An infinite two-leg ladder of Tl, with a cell of 5.9 bohr and model ions

The chain runs along x with period a = 5.9 bohr, and each cell holds Tl at ±(0, 2.95, 0), given as (x/a, y, z) with y and z in bohr. The atoms are clamped model ions, with Z = 3, r_c = 1.15 for Tl. They repel as point charges, and attract an electron by −Z[erf(2r/r_c + 2) + erf(2r/r_c − 2)]/2r. Electrons, N = 6 per cell, move in all of three-dimensional space with kinetic energy p²/2 and repulsion 1/r (atomic units). Bound the ground-state energy per cell, e, in the limit of long periodic supercells. Then do the same for a second geometry (linear chain), with N = 3. That chain runs along x with period a = 5.7 bohr, and each cell holds Tl at (0, 0, 0), given as (x/a, y, z) with y and z in bohr.

Bounds are rounded outwards (lower ones down, upper ones up). Gaps, percentages and bounds on energy differences come from the printed numbers.

From below. Replace the repulsion by erf(r/s)/r with s = 2.6, which is smaller and has a positive Fourier transform. Its energy then lies above its tangent at any reference charge (Onsager). Neutralize each ion by Gaussian clouds ∝ exp(−r²/w²), with the charges 3 (w = 2.3). The electrons become independent, and a cloud of charge q adds q erf(r/√(w² + s²))/r to its ion's potential, which makes it short-ranged:

r | 0.8 | 2 | 3 | 5 | 7
Tl | 0.23 | −0.60 | −0.22 | −0.025 | −0.0019

The constants per cell are −N/(s√π) = −1.302 for the electrons' self-energy, −2.439 for the clouds', and 0.216 from the leftover repulsions Σqq′ erfc(d/√(w² + w′² + s²))/d between sites at distance d. They come from these pairs, at unrounded d:

pair | d | number per cell | energy
Tl–Tl | 5.900 | 3 | 0.206
Tl–Tl | 8.344 | 2 | 0.010
others | – | – | 0.0001

Neumann walls can only lower the levels, so cut space at a centred tube of cross-section 18 × 12. Outside it the potential exceeds −0.017, so nothing there lies below the Fermi level, −0.0933. Each screened ion's potential is negative from the walls on, so adding its mirror images lowers the potential inside and makes it periodic. Those bands are certified with 1692 cosine and plane waves, where a Schur complement for the others costs 0.00079, and on 29 k-points, where concavity in k costs 0.0010. With both allowances they sum to at least −1.252, and the occupied ones, with all but the farthest waves' part of that complement, are:

band | parity | near k = 0 | sampled range | electrons | energy
1 | even in y, even in z | −0.333 | −0.333 to −0.222 | 2 | −0.580
2 | odd in y, even in z | −0.269 | −0.269 to −0.148 | 2 | −0.448
3 | even in y, even in z | −0.112 | −0.159 to −0.071 | 1.38 | −0.161
4 | odd in y, even in z | −0.014 | −0.108 to 0.021 | 0.21 | −0.021
5 | even in y, odd in z | −0.098 | −0.098 to 0.011 | 0.41 | −0.040
The energies total −1.250. Concavity, the farthest waves and rounding take off another 0.002.

From above. Take Bloch orbitals that vanish on the walls (1453 waves, periodic parts frozen around each of 10 k-points). Confining the electric field to the tube can only raise its energy (Thomson), which bounds the electrostatics by an Ewald sum over mirror images, whose cores only repel. The freezing damps exchange at separation r by no more than a factor 1 − (r/32)², and what lies beyond is negative and dropped.

trial state | kinetic | ions and Hartree ≤ | exchange ≤ | e ≤ | time
unpolarized | 1.171 | −3.820 | −1.057 | −3.70 | 2 s

The lower bound depends on the clouds as follows, each with its own s. The sums list the three constants in the order above, and gaps are relative to the trial state's exchange energy.

clouds | s | constants + bands | e ≥ | gap to −3.70, over 1.057 | time
points (w = 0) | 3.3 | −1.026 − 3.077 + 0.053 − 1.014 | −5.07 | 130% | 1 s
3 (w = 2.3) | 2.6 | −1.302 − 2.439 + 0.216 − 1.252 | −4.78 | 102% | 2 s

At fixed clouds, s trades two losses, measured here in the best trial state: the dropped repulsion erfc(r/s)/r, mirror images included, and the energy of the density's fluctuations about its mean.

s | dropped repulsion | fluctuations | constants + bands | e ≥
1.2 | 0.102 | 1.85 | −2.821 − 2.929 + 0.075 − 0.225 | −5.90
1.8 | 0.231 | 0.994 | −1.881 − 2.732 + 0.117 − 0.524 | −5.02
2.6 | 0.481 | 0.529 | −1.302 − 2.439 + 0.216 − 1.252 | −4.78
3.2 | 0.716 | 0.362 | −1.058 − 2.226 + 0.330 − 1.929 | −4.89
3.9 | 1.03 | 0.249 | −0.868 − 2.000 + 0.505 − 2.792 | −5.16

The walls can also be moved in. The spreads are the electrons' uncertified rms y and z.

tube | potential outside ≥ | e ≥ (Neumann) | spread | e ≤ (Dirichlet) | spread
13 × 7 | −0.30 | −5.40 | some at the floor | −3.40 | 3.18, 1.24
16 × 10 | −0.056 | −4.81 | 3.34, 1.69 | −3.66 | 3.35, 1.54
18 × 12 | −0.017 | −4.78 | 3.29, 1.63 | −3.70 | 3.36, 1.70

So −4.78 ≤ e ≤ −3.70, a gap of 0.180 per electron. Per cell it is 102% of the trial exchange energy and 29% of the upper bound's size. Narrowing the tube to 13 × 7 costs 0.62 below and 0.30 above, and there the proved floor outside, which is not sharp, limits the Fermi level. At s = 2.6 the two losses make up 44.5% and 49.0% of the gap, and the band sum's allowances 0.2%, which leaves 6.3% for the rest.

The second chain. With s = 2.7 and the clouds 1.7 (w = 2.3) + 1.3 (w = 2.4), the pair terms include 0.0937 from 1 Tl–Tl at 5.700 and 0.0001 from 1 Tl–Tl at 11.40. In a tube of 12 × 12, the floor outside is −0.011 and the bands fill to −0.0844:

band | parity | near k = 0 | sampled range | electrons | energy
1 | even in y, even in z | −0.316 | −0.316 to −0.182 | 2 | −0.5341
2 | even in y, even in z | 0.011 | −0.149 to 0.036 | 0.54 | −0.0636
3 | odd in y, even in z | −0.086 | −0.086 to 0.035 | 0.23 | −0.0199
4 | even in y, odd in z | −0.086 | −0.086 to 0.035 | 0.23 | −0.0199
The energies total −0.6375. Concavity, the farthest waves and rounding take off another 0.0006.

trial state | kinetic | ions and Hartree ≤ | exchange ≤ | e ≤ | time
unpolarized | 0.6165 | −1.9195 | −0.5262 | −1.829 | 2 s

clouds | s | constants + bands | e ≥ | gap to −1.829, over 0.5262 | time
points (w = 0) | 3.5 | −0.4836 − 1.4508 + 0.0336 − 0.5907 | −2.492 | 126% | 1 s
3 (w = 2.4) | 2.7 | −0.6269 − 1.1708 + 0.0998 − 0.6617 | −2.360 | 101% | 1 s
1.7 (w = 2.3) + 1.3 (w = 2.4) | 2.7 | −0.6269 − 1.1879 + 0.0938 − 0.6381 | −2.360 | 101% | 1 s

s | dropped repulsion | fluctuations | constants + bands | e ≥
1.2 | 0.0519 | 0.930 | −1.4105 − 1.4408 + 0.0351 − 0.1232 | −2.940
1.9 | 0.128 | 0.460 | −0.8908 − 1.3293 + 0.0551 − 0.2994 | −2.465
2.7 | 0.247 | 0.253 | −0.6269 − 1.1879 + 0.0938 − 0.6381 | −2.360
3.4 | 0.369 | 0.167 | −0.4978 − 1.0694 + 0.1420 − 0.9856 | −2.411
4.1 | 0.499 | 0.119 | −0.4128 − 0.9631 + 0.2011 − 1.3415 | −2.517

tube | potential outside ≥ | e ≥ (Neumann) | spread | e ≤ (Dirichlet) | spread
7 × 7 | −0.17 | −2.605 | 1.71, 1.71 | −1.611 | 1.29, 1.24
10 × 10 | −0.034 | −2.379 | 1.72, 1.72 | −1.797 | 1.61, 1.54
12 × 12 | −0.011 | −2.360 | 1.66, 1.66 | −1.829 | 1.62, 1.70

So −2.360 ≤ e ≤ −1.829, a gap of 0.177 per electron. Per atom (2 in the first cell and 1 in the second), the second energy minus the first lies between −0.510 and 0.561, though the upper bounds alone differ by 0.021.